An electron in a layer with image forces and an electric field: local-energy bounds

In effective atomic units, H = −½ d²/dz² − 0.25/z + 0.25z acts in the 1D continuum region 0 < z < 3, with ψ = 0 on both walls. The 1/z term is the attraction to an image charge. The electric force is 0.25, towards the left wall. Bound E, the second level, from both sides.

Bounds, including intermediate ones, are rounded outwards (lower ones down, upper ones up). Gaps and shortfalls come from the printed numbers.

The term 0.25z is at least 0. Removing the wall at z = 3 lowers every level, to the Coulomb level n = 2, so E ≥ −0.25²/(2·2²) ≥ −0.007813. A share 0.12 of the kinetic energy holds −0.25/z above its level n = 1, −0.03125/0.12. The other 0.88 sees the empty cavity, whose second level exceeds 2.193, so E ≥ 0.88·2.193 − 0.03125/0.12 ≥ 1.669. The tangent 0.25/z ≤ (3/32)/z² + 1/6 turns the empty cavity's Bessel order 1/2 into 1/4. That function's second positive zero exceeds 5.906, so E ≥ 5.906²/18 − 1/6 ≥ 1.771.

Put z = 3x and write ψ = f(x). On 0 < x < 1,
  Hf = [−2x f″ − (3 − 27x²)f]/(36x).
The boundary conditions are f(0) = 0 and f(1) = 0. Any such f with one simple node and a bounded local energy e = Hf/f is the second eigenfunction of H − e, with eigenvalue 0, so E lies between the extremes of e. The node is put at x = 6/13. For e to stay finite, f needs f″(0) = −(3/2)f′(0), f″(1) = 0 and f″(6/13) = 0.

The simplest choice is f = 36072x − 27054x² − 337533x³ + 671858x⁴ − 431730x⁵ + 88387x⁶ = x(1 − x)(6 − 13x)(6012 + 14529x − 23273x² + 6799x³). Then e = (229531 − 58599x + 123962x² − 209457x³ + 61191x⁴)/(72144 + 174348x − 279276x² + 81588x³), which is least near x = 0.44 and greatest at x = 0, so 2.08 ≤ E ≤ 3.19.

Degree 8 allows:
  f = x(1 − x)(6 − 13x)(72 + 174x − 50x² − 530x³ + 539x⁴ − 156x⁵) = 432x − 324x² − 2670x³ + 32x⁴ + 12654x⁵ − 18067x⁶ + 9971x⁷ − 2028x⁸,
  f′ = 432 − 648x − 8010x² + 128x³ + 63270x⁴ − 108402x⁵ + 69797x⁶ − 16224x⁷,
  f″ = −648 − 16020x + 384x² + 253080x³ − 542010x⁴ + 418782x⁵ − 113568x⁶,
  36x·Hf = 33012x² + 18906x³ − 515004x⁴ + 973968x⁵ − 782499x⁶ + 538881x⁷ − 481725x⁸ + 269217x⁹ − 54756x¹⁰,
  e = (1834 + 6858x − 10868x² + 4835x³ − 4614x⁴ + 4851x⁵ − 1404x⁶)/(864 + 2088x − 600x² − 6360x³ + 6468x⁴ − 1872x⁵).
Expand both polynomials in x^j(1 − x)^(6 − j):
j | numerator | denominator | ratio
0 | 1834 | 864 | 2.123
1 | 17862 | 7272 | 2.456
2 | 50932 | 22800 | 2.234
3 | 66623 | 29400 | 2.266
4 | 40773 | 17628 | 2.313
5 | 11950 | 5208 | 2.295
6 | 1492 | 588 | 2.537
The denominators are positive, so f has no other zero and e is a weighted mean of the ratios. Rows 0 and 6, rounded outwards, prove 2.122 ≤ E ≤ 2.538.

The next level is Δ ≈ 2.71 higher. Polynomials that share a numerical solution's node, near x = 0.4600, are fitted to flatten e about its energy. Checked exactly, they give:
degree | lower | upper | gap/Δ | seconds
8 | 2.284 | 2.331 | 0.017 | 0.02
10 | 2.31018 | 2.31083 | 2.4e-4 | 0.02
12 | 2.310499 | 2.310560 | 2.3e-5 | 0.03
14 | 2.3105272 | 2.3105292 | 7.4e-7 | 0.04

At E ≈ 2.3105 the eigenfunction's series begins x − 0.75x² − 6.74x³ + 4.57x⁴ + 13.2x⁵, and f/432 begins x − 0.75x² − 6.18x³ + 0.0741x⁴ + 29.3x⁵. The printed f of degree 8 has ⟨z⟩ ≈ 1.539, against 1.535 for the eigenfunction (both uncertified). Its bounds are 0.15 Δ apart, while its mean energy is only 5.6e-5 Δ above E (from unrounded values). With the node held at 6/13, the fit of degree 14 gives only 2.291 ≤ E ≤ 2.326, a gap of 0.013 Δ. The comparison bounds fall short of the best upper bound by 0.86 Δ (free atom), 0.24 Δ (shared kinetic energy) and 0.20 Δ (inverse-square tangent).

Local-energy bounds on the same level as the outer wall moves:
outer wall's z | lower | upper
2.1 | 4.3657 | 4.3658
2.7 | 2.7570 | 2.7571
3 | 2.3105 | 2.3106
3.9 | 1.5951 | 1.5952